Two electrons in a box with a barrier, in one dimension

Two electrons (ħ = m = 1) move in the continuum between hard walls at x = ±8, in the potential v(x) = 0.5χ[−0.25, 0.25], where χ is 1 on its interval and 0 elsewhere. They have the softened Coulomb repulsion w(r) = 2/√(r² + 0.25). E is the lowest singlet, and E′ the lowest triplet.

Bounds, including those on w, one-electron levels and Onsager's cost, are rounded outwards (lower ones down, upper ones up). Tabulated gaps come from the printed numbers.

The lowest one-electron levels are:
orbital | free wavenumber | energy to first order in v | certified at least
1 | (1/16)π | 0.019 + 0.031 | 0.041
2 | (1/8)π | 0.077 + 0.0001 | 0.077
3 | (3/16)π | 0.173 + 0.031 | 0.203
4 | (1/4)π | 0.308 + 0.0004 | 0.308
5 | (5/16)π | 0.482 + 0.031 | 0.512
Dropping w gives E ≥ 2 × 0.041 = 0.082, and w ≥ w(16) ≥ 0.124 raises that to 0.206.

Onsager: w is positive definite, so the two electrons with countercharges 0.3 and 0.3 at −4.5 and 4.5 have energy ≥ 0, self-terms included. In place of their repulsion, v gains 0.3w(|x + 4.5|) + 0.3w(|x − 4.5|), at a cost of ½(2 + 0.3² + 0.3²)w(0) + 0.09w(9) ≤ 4.380. The new levels give E ≥ 2 × 0.419 − 4.380 = −3.542, worse than dropping w.

A preliminary trial state gives E ≤ 0.4. Bazley's inequality w ≥ P[P(w + c)⁻¹P]⁻¹P − c holds for any projection P and shift c > 0. If P keeps the orbital products with energy under the cutoff 0.4 + c, all others stay at or above 0.4, and a finite matrix gives the bound. For the orbitals (1,1) alone, ⟨w⟩ ≈ 0.984 would become 1/1.295 − 0.2 ≈ 0.572 at c = 0.2. The cutoff 0.6 keeps eleven singlets and gives 0.394. The final trial state's main configurations in the first eight orbitals have these uncertified weights.
orbitals | energy | in that matrix's lowest state | in the final trial state
(2,2) | 2 × 0.077 = 0.154 | 0.4489 | 0.4488
(1,1) | 2 × 0.041 = 0.082 | 0.3489 | 0.3490
(1,3) | 0.041 + 0.203 = 0.244 | 0.1705 | 0.1704
(2,4) | 0.077 + 0.308 = 0.385 | 0.0247 | 0.0247
(3,3) | 2 × 0.203 = 0.406 | 0.0063 | 0.0064
(1,5) | 0.041 + 0.512 = 0.553 | 0.0007 | 0.0007
all others | – | under 0.0005 | under 0.0005

Rayleigh–Ritz gives upper bounds, and gaps are relative to w's effect, 0.312.
c | cutoff | states | lower | upper | gap | time
0.2 | 0.6 | 11 | 0.394400 | 0.394470 | 0.022% | 40 ms
1 | 1.4 | 27 | 0.3944238 | 0.3944262 | 0.00077% | 40 ms
3 | 3.4 | 67 | 0.3944242 | 0.3944251 | 0.00029% | 40 ms
At the fixed cutoff 1.4, c = 0.05 gives 0.3944197, c = 0.5 gives 0.3944229, c = 1 gives 0.3944238 and c = 1.1 gives only the omitted states' 1.4 − 1.1 = 0.3. Altogether 0.3944242 ≤ E ≤ 0.3944251. Even without w, the enclosures of the orbital energies would leave a gap of 5.2×10⁻⁶.

The same method encloses the other state.
state | bound without w | main orbitals and weight | lower | upper | minus E
lowest triplet | 0.118 | (1,2), 81% | 0.3944361 | 0.3944375 | [0.0000110, 0.0000133]

Other repulsions give:
w | E | E′ − E (≥ 0 by Lieb–Mattis)
0.2/√(r² + 0.25) | [0.14447, 0.14448] | [0.00739, 0.00742]
0.5/√(r² + 0.25) | [0.19616, 0.19618] | [0.00153, 0.00156]
1/√(r² + 0.25) | [0.26745, 0.26746] | [0.00022, 0.00024]
3/√(r² + 0.25) | [0.51140, 0.51141] | [0, 0.00001]